The transverse-field Ising model on a 13-site fragment of the kagome lattice, at Γ = 1

With Pauli matrices on 13 sites, H = C − Γ Σ Xᵢ and C = Σ J ZᵢZⱼ over 16 bonds:
J = 1 on 1–4, 2–3, 2–5, 3–5, 4–6, 5–7, 5–8, 6–7, 6–9, 7–8, 7–9, 8–10, 9–11, 9–12, 10–13, 11–12
Bound the lowest energy E₀.

Bounds are rounded outwards (lower ones down, upper ones up), and the values g(b) are rounded down before they are summed. Errors come from the printed bounds.

C is least, −8, in 162 configurations, such as {4,5,9,10} down, which frustrates 2–3, 6–7, 7–8, 11–12. So −8 − 13×1 = −21 ≤ E₀ ≤ −13, the energy with every X = 1. Give each site half of its bonds' energy, of size at most ½Σ|J|. Xᵢ anticommutes with that, so E₀ ≥ −2×√(1² + 0.5²) − 6×√(1² + 1²) − 2×√(1² + 1.5²) − 3×√(1² + 2²) ≥ −21.036. That ignores frustration. Sharing out only 0.4C, and bounding the rest by C's minimum, E₀ ≥ −0.6×8 − 2×√(1² + 0.2²) − 6×√(1² + 0.4²) − 2×√(1² + 0.6²) − 3×√(1² + 0.8²) ≥ −19.477.

No off-diagonal element is positive, so E₀ ≥ min Hψ/ψ over configurations, for any ψ > 0 (Barta). Take ψ = r^(C/2) with r = 0.707. If flipping site i raises C by 2bᵢ, then Hψ/ψ = Σ g(bᵢ) with g(b) = −b/2 − 0.707ᵇ, which is at least −2.25 at b = 4, −1.854 at 3, −1.5 at 2, −1.207 at 1, −1 at 0, −0.915 at −1, −1.001 at −2, −1.33 at −3, −2.003 at −4. The worst configuration at each value of C:
C | configurations | down spins of the worst | Hψ/ψ
−8 | 162 | {4,5,9,10} | 2g(4) + 2g(2) + 4g(1) + 5g(0) ≥ −17.328
−6 | 648 | {1,5,9,10} | 2g(4) + g(2) + 3g(1) + 6g(0) + g(−1) ≥ −16.536
−4 | 1188 | {1,5,6,10} | g(4) + g(3) + 2g(2) + 3g(1) + 3g(0) + 3g(−2) ≥ −16.728
−2 | 1512 | {1,5,10,11} | g(4) + 2g(2) + 3g(1) + 4g(0) + 2g(−2) + g(−3) ≥ −16.203
0 | 1566 | {4,5,10} | g(4) + 2g(2) + 3g(1) + 2g(0) + g(−1) + 3g(−2) + g(−4) ≥ −16.792
2 | 1296 | {1,5,10} | g(4) + g(2) + 3g(1) + 3g(0) + 3g(−2) + g(−3) + g(−4) ≥ −16.707
4 | 888 | {2,4,10} | 3g(2) + 2g(1) + g(0) + 2g(−1) + 3g(−2) + 2g(−4) ≥ −16.753
6 | 528 | {1,2,10} | 2g(2) + 2g(1) + 2g(0) + g(−1) + 3g(−2) + g(−3) + 2g(−4) ≥ −16.668
8 | 254 | {4,10} | 2g(2) + 2g(1) + 2g(−1) + 4g(−2) + 3g(−4) ≥ −17.257
10 | 104 | {1,10} | g(2) + 2g(1) + g(0) + g(−1) + 4g(−2) + g(−3) + 3g(−4) ≥ −17.172
12 | 36 | {2…12} | 2g(1) + 2g(0) + 4g(−2) + 2g(−3) + 3g(−4) ≥ −17.087
14 | 8 | {1} | g(1) + g(0) + g(−1) + 5g(−2) + 2g(−3) + 3g(−4) ≥ −16.796
16 | 2 | {} | 2g(−1) + 6g(−2) + 2g(−3) + 3g(−4) ≥ −16.505
So Barta's bound is E₀ ≥ −17.328.

The eigenvector certifies −15.93509 ≤ E₀ ≤ −15.93508. It has mean X ≈ 0.83, and weight ≈ 0.28 on the 162 minima of C. Optimized Barta and Rayleigh bounds, with sizes counted after symmetry, and errors from that upper end relative to the 2.93508 that it gains below −13:
  log ψ ∝ C (1 parameter): −17.321 (47%) and −15.845 (3.1%)
  a weight per bond (7 parameters): −16.724 (27%) and −15.874 (2.1%)
  + ZᵢZⱼ at distance 2 (15 parameters, 0.2 s): −16.156 (7.5%) and −15.9281 (0.24%)
  + all ZᵢZⱼ (31 parameters, 0.4 s): −16.096 (5.5%) and −15.9328 (0.078%)
  + any function of each bᵢ (36 parameters, 0.8 s): −16.011 (2.6%) and −15.9343 (0.027%)
Minimizing ⟨H⟩ subject only to ⟨O†O⟩ ≥ 0 needs no enumeration. It gives −16.277 (12%; 99 moments) with O spanned by 1 and single Paulis, −16.277 (12%; 201 moments) with bond ZZ too and −15.9442 (0.31%; 1142 moments, 2 s) with all bond strings.

The two simple lower bounds at other fields, each retuned, with wC shared out among the sites and the rest bounded by C's minimum:
Γ | w | anticommutation ≥ | r | Barta ≥ | E₀ ≤
0.25 | 0.1 | −10.87 | 0.5 | −9.91 | −9.29
3 | 1 | −42.59 | 0.8615 | −41.10 | −40.18
10 | 1 | −131.15 | 0.9526 | −130.73 | −130.38